Delsarte–Yudin and Cohn–Woo three-point bounds for 35 particles on the sphere S³ with the Yukawa repulsion exp(−4r)/r

N = 35 classical particles lie on the unit sphere in ℝ⁴, and r is the chord between two. The energy E sums exp(−4r)/r over all 595 pairs, and E₀ is its minimum.

Bounds are rounded outwards (lower ones down, upper ones up). The percentages that pairs and triples leave or close come from the printed bounds, and shares of the slack are rounded so that they add up.

Write exp(−4r)/r as f(t), with t = x·y = 1 − r²/2. The zonal polynomials of S³ are P₁ = t, P₂ = (4t² − 1)/3, P₃ = 2t³ − t, P₄ = (16t⁴ − 12t² + 1)/5, P₅ = (16t⁵ − 16t³ + 3t)/3, P₆ = (64t⁶ − 80t⁴ + 24t² − 1)/7, … By the addition theorem, each structure factor S_k = 1 + (2/35) Σ_pairs P_k(t) is a sum of squares. For h = Σ c_k P_k,
E = 612.5 c₀ − 17.5 h(1) + Σ_pairs (f − h) + 17.5 Σ_(k≥1) c_k S_k,
so E₀ ≥ 612.5 c₀ − 17.5 h(1) if h ≤ f and c₁, c₂, … ≥ 0.

Where should h touch f? The uniform moments are ⟨t^j⟩ = 0, 1/4, 0, 1/8, 0, 5/64, 0, … If S₁ to S_m vanished, a particle's 34 partners would have Σ t^j = 35⟨t^j⟩ − 1 = −1, 31/4, −1, 27/8, −1, 111/64, −1, … up to j = m. Rule m, the Gauss or Radau quadrature for these sums, puts w partners at each root t of a polynomial. As f's derivatives are nonnegative, its Hermite interpolant there is an h ≤ f. Each has c_k ≥ 0, and proves E₀ ≥ 17.5 Σ w f. The last column is the rule's own 1 + Σ w P_(m+1)(t), which no real configuration can make negative. All entries are calculated from the unrounded t and w.
m | polynomial | t (w) | f(t) | lower bound | S_(m+1)
1 | 34t + 1 | −1/34 (34) | 0.002242 | 1.33 | −10
2 | (t + 1)(44t − 9) | −1 (6.6), 0.205 (27.4) | 0.0001677, 0.005106 | 2.46 | −11
3 | 40t² + 4t − 9 | −0.527 (16.27), 0.427 (17.73) | 0.0005269, 0.01290 | 4.15 | −4.9
4 | (t + 1)(54t² − 10t − 9) | −1 (2.23), −0.326 (17.93), 0.511 (13.84) | 0.0001677, 0.0009103, 0.01938 | 4.985 | −4.3
5 | 42t³ + 12t² − 17t − 2 | −0.744 (7.27), −0.112 (15.88), 0.570 (10.85) | 0.0003052, 0.001720, 0.02646 | 5.540 | −1.2
6 | (t + 1)(48t³ + 6t² − 18t − 1) | −1 (0.7), −0.652 (8.35), −0.055 (14.71), 0.581 (10.23) | 0.0001677, 0.0003831, 0.002063, 0.02814 | 5.628 | 1.8
At m = 7, 16t⁴ + 32t³ − 12t − 1 has a root outside (−1, 1). Rule 6 has S₈ = 5.4, S₉ = −1.4, S₁₀ = −0.43, S₁₁ = 0.81, S₁₂ = 1.5. Imposing S_k ≥ 0 up to k = 22 gives 5.6516.

For an explicit h of degree 5, round the nodes to −0.75, −0.75, −0.1, −0.1, 0.55, 0.55 (doubled where h is tangent). Calculated unrounded and shown to 6 decimals, f's divided differences are
order 0: 0.000301, 0.000301, 0.001787, 0.001787, 0.023705, 0.023705
order 1: 0.000729, 0.002287, 0.005632, 0.033721, 0.12629
order 2: 0.002397, 0.005146, 0.043214, 0.142415
order 3: 0.004229, 0.029283, 0.152617
order 4: 0.019273, 0.094872
order 5: 0.058154
h = 0.000301 + 0.000729(t + 0.75) + 0.002397(t + 0.75)² + 0.004229(t + 0.75)²(t + 0.1) + 0.019273(t + 0.75)²(t + 0.1)² + 0.058154(t + 0.75)²(t + 0.1)²(t − 0.55)
= 0.002362 + 0.006044t + 0.005486t² + 0.033357t³ + 0.086149t⁴ + 0.058154t⁵
= 0.014502 + 0.040895 P₁ + 0.052574 P₂ + 0.045755 P₃ + 0.026922 P₄ + 0.010904 P₅.
Here f − h = (t + 0.75)²(t + 0.1)²(t − 0.55)² f⁽⁶⁾(ξ)/720 ≥ 0, h(1) = 0.191552 and E₀ ≥ 5.53.

Could real particles follow rule 6? Call its shells A, B, C, D. The polynomials ℓ_a = Σ ℓ_ak P_k that are 1 on shell a and 0 on the others are −0.02 − 0.24 P₁ − 0.18 P₂ − 0.96 P₃, 0.3371 − 0.2282 P₁ + 1.3855 P₂ + 1.9507 P₃, 0.3103 − 0.5328 P₁ − 2.2367 P₂ − 1.3935 P₃, 0.3726 + 1.0009 P₁ + 1.0312 P₂ + 0.4029 P₃. Sums of their products would be uniform averages, so a pair in shell c, at t, would carry 35 Σ ℓ_ak ℓ_bk P_k(t)/n_k − ℓ_a(1)δ_bc − ℓ_b(1)δ_ac triangles with the other sides a and b, where n_k = 1, 4, 9, 16 counts harmonics. The table uses the unrounded t and ℓ, and takes each triangle on one of its sides.
ab on c | Gram determinant | count
AA on A | −4 | 0.42
AB on A | −2.727 | −1.034
AC on A | −1.113 | 1.156
AD on A | −0.175 | −0.842
BB on A | −1.698 | 2.662
BC on A | −0.499 | −3.507
BD on A | −0.005 | 10.231
CC on A | −0.012 | 16.094
CD on A | −0.277 | 0.972
DD on A | −1.353 | −0.127
BB on B | −0.826 | −0.655
BC on B | 0.101 | 3.432
BD on B | 0.307 | 4.352
CC on B | 0.566 | 6.696
CD on B | 0.276 | 4.88
DD on B | −0.541 | 0.144
CC on C | 0.991 | 4.765
CD on C | 0.659 | 4.383
DD on C | 0.284 | 3.035
DD on D | 0.379 | 4.761
The count is negative for AB on A, AD on A, BC on A, DD on A and BB on B. The count is positive, although a negative determinant forbids the triangle, for AA on A, AC on A, BB on A, BD on A, CC on A, CD on A and DD on B.

For three distinct particles x, y, z let u = x·y, v = x·z, p = y·z − uv and q = (1 − u²)(1 − v²). The zonal polynomials of the azimuths about x become Q₀ = 1, Q₁ = p, Q₂ = (3p² − q)/2, Q₃ = (5p³ − 3pq)/2, Q₄ = (35p⁴ − 30p²q + 3q²)/8, Q₅ = (63p⁵ − 70p³q + 15pq²)/8, … Averaged over triples, M_k[i, j] = 33⟨u^i v^j Q_k⟩ + ⟨u^(i+j) (1 − u²)^k⟩ is positive semidefinite, by the same addition theorem, and the Gram determinant requires q ≥ p². A semidefinite program adds this up to total degree D, and interval arithmetic verifies its bound.
D | moments | nearest shells t (w) with w > 0.06, uncertified | lower bound | seconds
12 | 101 | …, −0.36 (1.1), −0.28 (4.6), 0.01 (11.1), 0.56 (0.1), 0.59 (9.8) | 5.6518 | 0.95
14 | 146 | …, −0.3 (4.7), −0.02 (10.8), 0.19 (1), 0.58 (7.2), 0.61 (2.6) | 5.6645 | 3.2
16 | 203 | …, −0.19 (6.1), 0.04 (8.5), 0.35 (0.5), 0.59 (9.4), 0.66 (0.2) | 5.6785 | 28

The best of 1000 numerical descents has, numerically, 9 kinds of site, with t from −0.964 to 0.685. Its verified energy gives 5.6785 ≤ E₀ ≤ 5.7516. Pairs alone leave 1.7% of the upper bound. Triples close 0.2% of that at D = 12, 12.9% at D = 14 and 26.9% at D = 16, leaving 1.3%.

At D = 16 the gain over pairs (uncertified) falls to 91% without M₀, 22% without M₁, 52% without M₂, 41% without M₃, 92% without M₄ and 88% without M₅. It stays above 95% without q ≥ p². These tests don't cover the other constraints. S₁ to S₁₀ are 0, 0.00098, 0, 0.0018, 0.00012, 0.027, 2.7, 3.0, 0.53, 0 in the relaxed optimum (where 0 means under 10⁻⁴) and 1.4×10⁻⁵, 0.0018, 0.0019, 0.012, 0.035, 0.075, 2.9, 2.4, 0.45, 0.47 in the trial. On the trial, the certificate's slack comes from penalized triangles (46%), M₂ (8%), M₅ (8%), M₄ (8%), M₀ (7%), M₃ (7%), M₁ (7%) and smaller terms (9%). No pair's slack can exceed the gap, so interval bounds on it show that a ground state has every r ≥ 0.42.